Band bottom of a hexagonal array of antidots with plane group p31m

A particle in the infinite continuum has H = −∇²/(4π²) + V. The cell is spanned by two unit vectors 120° apart. With centres in fractional coordinates, V = 6 in discs of radius 0.13 centred at (0, 0.55), (0.45, 0.45) and (0.55, 0); V = 6 in discs of radius 0.06 centred at (0, 1/4), (1/4, 0) and (3/4, 3/4); and V = 0 elsewhere. Bound its least energy E₀.

Bounds are rounded outwards (lower ones down, upper ones up), and each term in a sum's upper bound is rounded up. Percentage widths come from the printed numbers.

The discs fill f = 3×π×0.13²/(√3/2) ≈ 0.183919 and 3×π×0.06²/(√3/2) ≈ 0.039178 of the cell. So ⟨V⟩ ≈ 1.33858, its variance is σ² ≈ 6.240, and 0 ≤ E₀ ≤ 1.339. Wave vectors are listed in the reciprocal basis, so exp(2πi G·r) is periodic for integers G = (h, j), and |G|² = (4/3)[h² + hj + j²]. The ground state is periodic, and every wave but the constant has kinetic energy t = |G|² ≥ 4/3. Temple's bound fails, since 4/3 doesn't exceed ⟨V⟩. Capping all those t at 4/3 lowers H to 4/3 + V minus 4/3 times the projector on the constant. So E is a lower bound if 4/3 + V − E is positive, with harmonic mean at least 4/3. At E = 0.252 that mean is 1/(0.183919/(4/3 + 5.748) + 0.039178/(4/3 + 5.748) + 0.776903/(4/3 − 0.252)) ≈ 1.3334.

The Fourier coefficients are V(G) = Σ V f F S, where F = 2J₁(x)/x at x = 2π|G| × radius, and S is the mean of exp(−2πi G·r) over the centres. Let w sum |V(G)|² over a set of equivalent G, so that by Parseval the w total σ². Off the constant, H ≥ t, so by the Schur complement any E below 4/3 with Σ w/(t − E) ≤ ⟨V⟩ − E is a lower bound. Try E = 0.262, with F and w calculated from unrounded values:

G | count | t | x | F | S | w | w/(t − 0.262) ≤
(1, 0) | 6 | 4/3 | 0.94, 0.44 | 0.893, 0.976 | −0.301, 0.333 | 0.28977 | 0.2705
(1, 1) | 6 | 4 | 1.63, 0.75 | 0.702, 0.931 | −0.364 + 0.402i, −0.333 − 0.667i | 0.9200 | 0.2462
(2, 0) | 6 | 16/3 | 1.89, 0.87 | 0.616, 0.908 | 0.873, −0.333 | 1.6381 | 0.3231
(2, 1) | 12 | 28/3 | 2.50, 1.15 | 0.399, 0.843 | −0.243 − 0.363i, −0.333 − 0.667i | 1.383 | 0.1525
(3, 0) | 6 | 12 | 2.83, 1.31 | 0.283, 0.801 | −0.059, 0.333 | 0.0119 | 0.0011
(2, 2) | 6 | 16 | 3.27, 1.51 | 0.143, 0.741 | 0.642 − 0.075i, −0.333 | 0.0122 | 0.0008
(3, 1) | 12 | 52/3 | 3.40, 1.57 | 0.105, 0.722 | −0.410 + 0.690i, 0.333 | 0.0780 | 0.0046
(4, 0) | 6 | 64/3 | 3.77, 1.74 | 0.013, 0.666 | 0.539, 1 | 0.162 | 0.0077

The remaining 1.745, or 28% of σ², has t ≥ 76/3 and adds at most 0.0697. The total, 1.0762, is under ⟨V⟩ − E ≥ 1.0765, so E₀ ≥ 0.262, which beats 0.252.

Now keep all waves below t = Λ, and write [g] for a function's matrix in them. Schur's bound subtracts ([V²] − [V]²)/(Λ − E) from [V]. Capping the kinetic energy at Λ replaces [V] by [1/(Λ + V − E)]⁻¹ − Λ + E, since a positive g is at least [1/g]⁻¹. Either way, E is a lower bound if t plus that matrix has no eigenvalue below E.

waves | Λ | Ritz (upper) | Schur | capped | width/(⟨V⟩ − E₀) | time
1 | 4/3 | 1.34 | −1.17 | 0.25 | 191% | 5 ms
7 | 4 | 1.05 | −0.11 | 0.53 | 91% | 8 ms
19 | 28/3 | 0.88 | 0.58 | 0.68 | 35% | 9 ms
73 | 28 | 0.780 | 0.744 | 0.748 | 5.6% | 33 ms
199 | 76 | 0.7686 | 0.7621 | 0.7624 | 1.1% | 0.2 s
595 | 676/3 | 0.7672 | 0.7658 | 0.7659 | 0.23% | 3.3 s

So 0.7659 ≤ E₀ ≤ 0.7672. The table's percentages take ⟨V⟩ − E₀ as 0.57138. From 73 waves on, the width falls about as Λ^−1.5. The Ritz state has kinetic energy 0.33, and 4.2% and 3.1% of its weight in the two sets of discs, which fill 18% and 3.9%.

Second-order perturbation theory has Σw/t ≈ 0.2173 + 0.2300 + 0.3071 + 0.1482 + 0.0010 + 0.0008 + 0.0045 + 0.0076, plus at most 0.0689. Its energy, in [0.353, 0.423], is provably too low.

At other strengths:

V scaled by | ⟨V⟩ | capped, one wave | E₀ from 199 waves
−1 | −1.339 | −5.023 | [−2.700, −2.686]
0.25 | 0.335 | 0.167 | [0.2828, 0.2835]
1 | 1.339 | 0.252 | [0.7624, 0.7686]
4 | 5.354 | 0.285 | [1.330, 1.365]